Glauber dynamics of a lattice gas on the kagome lattice

Every site of the kagome lattice (each site has 4 neighbours) has a particle (●) or none (○). A configuration's weight has a factor 1/4 per bond with both ends occupied and 1/2 per particle. At rate 1 each site is redrawn given the rest. Bound the generator's least nonzero decay rate Δ, for all large periodic systems whose sides are multiples of 6 cells.

All bounds and ranges are rounded outwards (lower limits down, upper ones up). The percentage width comes from the printed bounds.

Dobrushin's bound. A one-site difference between two coupled copies heals at rate 1. It spreads to a neighbour no faster than its influence, the total variation by which it changes that neighbour's law. So Δ ≥ 1 − Σ influence. Throughout, outside neighbours are treated as independent, even if shared or adjacent, which only adds cases. A site's law, as one neighbour (the partner) changes, with one row for each value of its odds:
other neighbours | odds ●:○ without the partner | P(●) if the partner is ●, ○ | influence
●●● | 1:128 | 1/513, 1/129 | 128/22059
●●○ | 1:32 | 1/129, 1/33 | 32/1419
●○○ | 1:8 | 1/33, 1/9 | 8/99
○○○ | 1:2 | 1/9, 1/3 | 2/9
Here 1 − (4·2/9) gives Δ ≥ 1/9.

Pairs. Minus the generator is a sum H of projectors hₓ = 1 − (conditional average over site x), which commute unless adjacent, so H² ≥ H + Σ{h,h′} over bonds. Also {h,h′} ≥ −c(h + h′), with c the two sites' maximal correlation given the rest. The largest distinct values:
their odds without each other | joint weights | c²
1:2, 1:2 | [[1,8], [8,16]] | 48²/(9·24·9·24) = 4/81
So the largest c equals the largest influence, and this gains nothing on Dobrushin.

The coefficient of h may depend on the other sites, which h leaves alone. An exact check shows {h,h′} + ah + a′h′ ≥ 0 with these a, listed by the site's odds without its partner, for partner ●, ○:
1:128 → 0.18, 0.01; 1:32 → 0.24, 0.03; 1:8 → 0.34, 0.08; 1:2 → 0.5, 0.18
Over its bonds, a site's a add up to 4·0.18 = 0.72 amid ●●●●; 0.01 + 3·0.24 = 0.73 amid ●●●○; 2·0.03 + 2·0.34 = 0.74 amid ●●○○; 3·0.08 + 0.5 = 0.74 amid ●○○○; 4·0.18 = 0.72 amid ○○○○. The largest possible sum is 0.74, so Δ ≥ 0.26.

Clusters. A semidefinite program shares the products in H² among the bonds and the connected sets of k sites, so that each set's Σb{h,h′} + Σah is ≥ 0 for every boundary. Then Δ ≥ 1 − Σa, summed over the sets that contain a site.
k | shapes | boundary cases | Δ ≥ (each a constant) | Δ ≥ (each a depends on the neighbours) | unknowns in the latter | seconds
2 | 1 | 10 | 0.111 | 0.291 | 8 | 0.02
3 | 2 | 50 | 0.557 | 0.595 | 37 | 0.1
4 | 2 | 136 | 0.566 | 0.600 | 68 | 1
5 | 4 | 517 | 0.594 | 0.621 | 154 | 35
Without the positive products of non-neighbours, k = 5 gives 0.600.

Upper bound. Δ ≤ ⟨H²⟩/⟨H⟩ for any test function. Take Σεₓuₓ, with u = 1, 0 on ●, ○ and ε having phases in multiples of π/3 whose differences have mean cosine −1/2 (averaging over the pattern's symmetric images gives every such bond that mean). With dₓ = hₓuₓ, the ratio is 1 + 2Σ_bonds Re(ε*ε′)⟨dd′⟩/Σ_sites |ε|²⟨d²⟩. Each average lies between its extremes over all boundary conditions of a surrounding patch:
patch | ⟨d²⟩ | ⟨dd′⟩ | Δ ≤
7 sites (0.01 s) | 0.117 to 0.192 | 0.0171 to 0.039 | 0.822
10 sites (0.01 s) | 0.118 to 0.172 | 0.0172 to 0.0335 | 0.800
14 sites (0.02 s) | 0.12 to 0.145 | 0.0176 to 0.0272 | 0.758
20 sites (0.6 s) | 0.13 to 0.143 | 0.0188 to 0.0229 | 0.738
Per cell, the last is 1 + (−6·0.0188)/(3·0.143). So 0.621 ≤ Δ ≤ 0.738, a width of 16% of the upper bound.